Li₃He¹⁰⁺ as a puckered square: a lower bound from the local energy of a combination of Slater functions

An electron moves around these fixed nuclei, with positions (x, y, z) in bohr:
  1: charge 2 at (0.79, 0, 0.25)
  2: charge 3 at (0.14, 0.65, −0.17)
  3: charge 3 at (0.14, −0.65, −0.17)
  4: charge 3 at (−0.51, 0, 0.25)
E is the ground-state energy. In atomic units, without the constant repulsion between the nuclei, H = −∇²/2 + V, where V is the sum over the nuclei of −(charge)/(distance from the nucleus). Write Δ for ∇².
A variational calculation with many Gaussians gives E ≈ −13.31 (computed). The task is to prove a lower bound without a basis set.

Terms that are alike share a coefficient, and are written as sums:
  Σ is over all the nuclei
  Σ_C is over nucleus 4
  Σ_K is over the pairs (1, 2) and (1, 3), 1.0 apart
  Σ_L is over the pairs (2, 4) and (3, 4), 1.0 apart
  Σ_M is over the pair (1, 4), 1.3 apart
  Σ_N is over the pair (2, 3), 1.3 apart
  Σ_U is over the triples (1, 2, 4) and (1, 3, 4)
Inside a sum, a, b and d are the electron's distances from the first, second and third nucleus. So |∇a| = 1 and Δa = 2/a, and c = ∇a·∇b is the cosine of the angle between the directions to the two nuclei. Also r² = x² + y² + z².

For a positive function P, which may have cusps but no kink across a surface, the local energy of φ = P is
  W = Hφ/φ = V − ΔP/(2P).
For any state ψ, integration by parts gives ⟨ψ|H − W|ψ⟩ = ∫|∇ψ − ψ∇φ/φ|²/2 ≥ 0, so E ≥ inf W (Barta's inequality). If P is a linear combination of fixed functions, W ≥ a given bound is one linear constraint on the coefficients for each point, so the best bound comes from linear programs, and needs no integrals. Only a few constraints are active. Adding a multiple of f to P changes W at the rate ((V − W)f − Δf/2)/P. The sum of these rates, weighted by the active constraints' Lagrange multipliers, is the rate at which the best bound starts to change, so it gives the coefficient's sign. The exception is an f that outgrows P far away, as a negative coefficient would then make P negative. Limits are for ε → 0⁺. Where W diverges, the constraint is that its leading coefficient is not negative, and the rates are those of that coefficient. The rates use the printed coefficients. Multipliers and optimized values are only computed. The multipliers add up to 1, apart from those where W diverges, and negligible ones are left out. “Proved” means that P > 0 and W ≥ the bound were verified for all configurations by interval arithmetic on boxes, with 1/r as a coordinate far away, and with each pole bounded through its coefficient. Proved bounds are rounded down, and the gaps and their percentages come from the bounds and E as printed.

Far away, W tends to −k²/2 if P falls off as exp(−kr), so the bound can only approach E if k ≤ √(−2E) ≈ 5.16. Start with equal orbitals on all the nuclei, P = Σ(exp(−4.4a)). At a nucleus, W has a pole with coefficient 4.4/P minus the charge. For one nucleus of each kind:
  nucleus 1: P ≈ 1.027, coefficient 2.284
  nucleus 2: P ≈ 1.027, coefficient 1.284
  nucleus 4: P ≈ 1.027, coefficient 1.284
No pole is negative, and E ≥ −19.5 is proved, which leaves a gap of 6.2 to the computed E. W is lowest at (0.08, 0, 0.01), 0.64 from nucleus 4, which is constraint (1).

Each new term comes from a scan of simple ones, with exponents and constants sized from the variational calculation. Every candidate in turn is added, with all the coefficients roughly optimized, and is set aside if that fails or makes them very large. One of the rest is picked by how close its bound comes to the computed E, with a penalty for a long formula. The other candidates shown are sampled afterwards, favouring those that gain, but leaving out any that beat it or nearly tie. Pairs of the candidates shown are tried too, though some may be skipped. A pair is kept only if it looks clearly better than those tried that include the term picked and have no tiny coefficient. The search also tries dropping a term that it added earlier. These tries are reported only when they are adopted.

Round 1. About 150 candidates are tried for a term βf, including these:
  f = Σ_U(abd exp(−1.5a − 1.5b − 1.5d)).
  f = Σ_L((a − b) exp(−4.4a)), Δf = Σ_L((2/a − 2/b − 17.6 + 8.8b/a + 19.36a − 19.36b + 8.8c) exp(−4.4a)).
  f = Σ_L(ab exp(−3a − 3b)), Δf = Σ_L((2a/b + 2b/a − 6a(2 + c) − 6b(2 + c) + 2c + 18ab(1 + c)) exp(−3a − 3b)).
  f = Σ_M(exp(−3.52a − 0.88b)), Δf = Σ_M((−7.04/a − 1.76/b + 0.7744(17 + 8c)) exp(−3.52a − 0.88b)).
  f = Σ_N(exp(−2.2a − 4.4b) + exp(−4.4a − 2.2b)), Δf = Σ_N((−4.4/a − 8.8/b + 4.84(5 + 4c)) exp(−2.2a − 4.4b) + (−8.8/a − 4.4/b + 4.84(5 + 4c)) exp(−4.4a − 2.2b)).
  f = Σ_U(exp(−1.5a − 1.5b − 1.5d)).
  f = Σ_L((a + b)² exp(−2.2a − 2.2b)), Δf = Σ_L((4(a + b)/a − 4.4(a + b)²/a + 4(a + b)/b − 4.4(a + b)²/b + 4(1 + c) − 17.6(1 + c)(a + b) + 9.68(1 + c)(a + b)²) exp(−2.2a − 2.2b)). It outgrows P far away, so β ≥ 0.
With all the coefficients optimized again:
  f | rate at (1) | best β | bound
  Σ_U(abd exp(−1.5a − 1.5b − 1.5d)) | 0.96 | 4.6 | −17.4
  Σ_L((a − b) exp(−4.4a)) | 2.7 | 0.55 | −18.1
  Σ_L(ab exp(−3a − 3b)) | 0.69 | 11 | −16.5
  Σ_M(exp(−3.52a − 0.88b)) | 1.0 | 12 | −17.8
  Σ_N(exp(−2.2a − 4.4b) + exp(−4.4a − 2.2b)) | 1.0 | 10 | −18.0
  Σ_U(exp(−1.5a − 1.5b − 1.5d)) | 3.9 | 8.1 | −14.8
  Σ_L((a + b)² exp(−2.2a − 2.2b)) | 5.6 | 1.6 | −16.7
Keep Σ_U(exp(−1.5a − 1.5b − 1.5d)), so that P = Σ(exp(−4.4a)) + β Σ_U(exp(−1.5a − 1.5b − 1.5d)).
With β = 8, E ≥ −14.85 is proved, which leaves a gap of 1.5.
At the optimum, the active constraint is:
  (1) (−0.55, 0, −0.14), 0.39 from nucleus 4: multiplier 1

Round 2. About 140 candidates are tried for a term γf, including these:
  f = z² exp(−6√(0.2 + r²)), Δf = (2 + 36r²z²/(0.2 + r²) + 6r²z²/((0.2 + r²)√(0.2 + r²)) − 42z²/√(0.2 + r²)) exp(−6√(0.2 + r²)).
  f = Σ_L(exp(−3.52a − 0.88b)), Δf = Σ_L((−7.04/a − 1.76/b + 0.7744(17 + 8c)) exp(−3.52a − 0.88b)).
  f = Σ_N((a + b)² exp(−2.2a − 2.2b)), Δf = Σ_N((4(a + b)/a − 4.4(a + b)²/a + 4(a + b)/b − 4.4(a + b)²/b + 4(1 + c) − 17.6(1 + c)(a + b) + 9.68(1 + c)(a + b)²) exp(−2.2a − 2.2b)). It outgrows P far away, so γ ≥ 0.
  f = Σ_L((a + b) exp(−2.2a − 2.2b)), Δf = Σ_L((2/a − 4.4(a + b)/a + 2/b − 4.4(a + b)/b − 8.8(1 + c) + 9.68(1 + c)(a + b)) exp(−2.2a − 2.2b)). It outgrows P far away, so γ ≥ 0.
  f = Σ_K(ab exp(−3a − 3b)), Δf = Σ_K((2a/b + 2b/a − 6a(2 + c) − 6b(2 + c) + 2c + 18ab(1 + c)) exp(−3a − 3b)).
With all the coefficients optimized again:
  f | rate at (1) | best γ | bound
  z² exp(−6√(0.2 + r²)) | −0.020 | −1.6 | −14.82
  Σ_L(exp(−3.52a − 0.88b)) | −0.14 | −0.19 | −14.82
  Σ_N((a + b)² exp(−2.2a − 2.2b)) | 0.12 | 0.42 | −14.83
  Σ_L((a + b) exp(−2.2a − 2.2b)) | 0.90 | 0.70 | −14.60
  Σ_K(ab exp(−3a − 3b)) | −0.018 | −4.0 | −14.78
Keep Σ_L((a + b) exp(−2.2a − 2.2b)), so that P = Σ(exp(−4.4a)) + β Σ_U(exp(−1.5a − 1.5b − 1.5d)) + γ Σ_L((a + b) exp(−2.2a − 2.2b)).
With γ = 0.7 and β = 7, E ≥ −14.61 is proved, which leaves a gap of 1.3.
At the optimum, the active constraint is:
  (1) (0.07, 0.39, −0.28), 0.29 from nucleus 2: multiplier 1

Round 3. About 140 candidates are tried for a term δf, including these:
  f = Σ_K(a exp(−4.4b)), Δf = Σ_K((2/a − 8.8a/b + 19.36a − 8.8c) exp(−4.4b)).
  f = Σ_L((a − b)² exp(−2.2a − 2.2b)), Δf = Σ_L((4(a − b)/a − 4.4(a − b)²/a − 4(a − b)/b − 4.4(a − b)²/b + 4(1 − c) + 9.68(1 + c)(a − b)²) exp(−2.2a − 2.2b)).
  f = Σ_N((a² − b²) exp(−6a) + (b² − a²) exp(−6b)), Δf = Σ_N((−36a + 12b²/a + 36a² − 36b² + 24bc) exp(−6a) + (12a²/b − 36b − 36a² + 24ac + 36b²) exp(−6b)).
  f = Σ_N((a − b) exp(−4.4a) + (b − a) exp(−4.4b)), Δf = Σ_N((2/a − 2/b − 17.6 + 8.8b/a + 19.36a − 19.36b + 8.8c) exp(−4.4a) + (−2/a + 2/b − 17.6 + 8.8a/b − 19.36a + 19.36b + 8.8c) exp(−4.4b)).
  f = Σ_M((a² − b²) exp(−6a)), Δf = Σ_M((−36a + 12b²/a + 36a² − 36b² + 24bc) exp(−6a)).
With all the coefficients optimized again:
  f | rate at (1) | best δ | bound
  Σ_K(a exp(−4.4b)) | 0.060 | no gain (meaning under about 1% of what is left to gain)
  Σ_L((a − b)² exp(−2.2a − 2.2b)) | 0.075 | 1.4 | −14.56
  Σ_N((a² − b²) exp(−6a) + (b² − a²) exp(−6b)) | 3.5 | 0.12 | −14.37
  Σ_N((a − b) exp(−4.4a) + (b − a) exp(−4.4b)) | 1.7 | 0.22 | −14.33
  Σ_M((a² − b²) exp(−6a)) | 0.032 | no gain
Keep Σ_N((a − b) exp(−4.4a) + (b − a) exp(−4.4b)), so that P = Σ(exp(−4.4a)) + β Σ_U(exp(−1.5a − 1.5b − 1.5d)) + γ Σ_L((a + b) exp(−2.2a − 2.2b)) + δ Σ_N((a − b) exp(−4.4a) + (b − a) exp(−4.4b)).
With δ = 0.2, γ = 1 and β = 4, E ≥ −14.35 is proved, which leaves a gap of 1.0.
At the optimum, the active constraints are:
  (1) (−0.37, 0, 0.02), 0.27 from nucleus 4: multiplier 0.88
  (2) (0, 0.56, −0.1), 0.18 from nucleus 2: multiplier 0.12

Round 4. So far k = 4.4. Try other values in P = Σ(exp(−ka)) + β Σ_U(exp(−ka/3 − kb/3 − kd/3)) + γ Σ_L((a + b) exp(−0.5ka − 0.5kb)) + δ Σ_N((a − b) exp(−ka) + (b − a) exp(−kb)), with k/3 rounded up to two digits, optimizing the coefficients for each:
  k = 3.7: −14.88
  k = 4.1: −14.55
  k = 4.4: −14.34
  k = 4.8: −14.54
  k = 5.1: −15.38
So k stays at 4.4.

Round 5. About 140 candidates are tried for a term ηf, including these:
  f = Σ_C(a³ exp(−4.4a)), Δf = Σ_C((12a − 35.2a² + 19.36a³) exp(−4.4a)). It outgrows P far away, so η ≥ 0.
  f = Σ_K((a − b)² exp(−2.2a − 2.2b)), Δf = Σ_K((4(a − b)/a − 4.4(a − b)²/a − 4(a − b)/b − 4.4(a − b)²/b + 4(1 − c) + 9.68(1 + c)(a − b)²) exp(−2.2a − 2.2b)).
  f = Σ_L(a exp(−4.4b)), Δf = Σ_L((2/a − 8.8a/b + 19.36a − 8.8c) exp(−4.4b)).
  f = x² exp(−6√(0.2 + r²)), Δf = (2 + 36r²x²/(0.2 + r²) + 6r²x²/((0.2 + r²)√(0.2 + r²)) − 42x²/√(0.2 + r²)) exp(−6√(0.2 + r²)).
With all the coefficients optimized again:
  f | rates at (1), (2) | weighted sum | best η | bound
  Σ_C(a³ exp(−4.4a)) | −0.24, −0.15 | −0.23 | no gain
  Σ_K((a − b)² exp(−2.2a − 2.2b)) | −0.047, 0.44 | 0.011 | no gain
  Σ_L(a exp(−4.4b)) | −1.9, −0.97 | −1.8 | −0.13 | −14.16
  x² exp(−6√(0.2 + r²)) | 0.072, −0.017 | 0.061 | 1.4 | −14.27
Keep Σ_L(a exp(−4.4b)), so that P = Σ(exp(−4.4a)) + β Σ_U(exp(−1.5a − 1.5b − 1.5d)) + γ Σ_L((a + b) exp(−2.2a − 2.2b)) + δ Σ_N((a − b) exp(−4.4a) + (b − a) exp(−4.4b)) + η Σ_L(a exp(−4.4b)).
With η = −0.13, δ = 0.23, γ = 0.9 and β = 4.2, E ≥ −14.18 is proved, which leaves a gap of 0.87.
At the optimum, the active constraints are:
  (1) (0.34, 0, −0.42), 0.72 from nuclei 2 and 3: multiplier 0.65
  (2) (−0.5, 0.06, 0.02), 0.24 from nucleus 4: multiplier 0.23
  (3) (0.06, 0.69, −0.07), 0.13 from nucleus 2: multiplier 0.11
  (4) (−0.62, 0, 0.42), 0.20 from nucleus 4: multiplier 0.01

Round 6. About 140 candidates are tried for a term ζf, including these:
  f = Σ_K(ab exp(−3a − 3b)).
  f = Σ_K((a − b) exp(−4.4a)), Δf = Σ_K((2/a − 2/b − 17.6 + 8.8b/a + 19.36a − 19.36b + 8.8c) exp(−4.4a)).
  f = Σ_K(b exp(−4.4a)), Δf = Σ_K((2/b − 8.8b/a + 19.36b − 8.8c) exp(−4.4a)).
  f = Σ_M(exp(−4.4a)/(2 + b)), Δf = Σ_M((−8.8/(a(2 + b)) + 19.36/(2 + b) − 2/(b(2 + b)²) + 8.8c/(2 + b)² + 2/(2 + b)³) exp(−4.4a)).
With all the coefficients optimized again:
  f | rates at (1), (2), (3), (4) | weighted sum | best ζ | bound
  Σ_K(ab exp(−3a − 3b)) | 0.12, −0.039, −0.18, −0.030 | 0.049 | 1.4 | −14.13
  Σ_K((a − b) exp(−4.4a)) | 0.61, −0.028, −0.036, −0.015 | 0.39 | 0.32 | −14.08
  Σ_K(b exp(−4.4a)) | −0.56, −0.095, −0.46, −0.097 | −0.44 | −0.021 | −14.15
  Σ_M(exp(−4.4a)/(2 + b)) | −0.094, −0.024, −0.095, −0.021 | −0.077 | −2.6 | −13.94
Keep Σ_M(exp(−4.4a)/(2 + b)), so that P = Σ(exp(−4.4a)) + β Σ_U(exp(−1.5a − 1.5b − 1.5d)) + γ Σ_L((a + b) exp(−2.2a − 2.2b)) + δ Σ_N((a − b) exp(−4.4a) + (b − a) exp(−4.4b)) + η Σ_L(a exp(−4.4b)) + ζ Σ_M(exp(−4.4a)/(2 + b)).
With ζ = −2.6, η = −0.15, δ = 0.28, γ = 0.9 and β = 2.9, E ≥ −13.97 is proved, which leaves a gap of 0.66.

In all, P = Σ(exp(−4.4a)) + 2.9 Σ_U(exp(−1.5a − 1.5b − 1.5d)) + 0.9 Σ_L((a + b) exp(−2.2a − 2.2b)) + 0.28 Σ_N((a − b) exp(−4.4a) + (b − a) exp(−4.4b)) − 0.15 Σ_L(a exp(−4.4b)) − 2.6 Σ_M(exp(−4.4a)/(2 + b))
gives E ≥ −13.97. The gap is 5.0% of the binding energy, −E.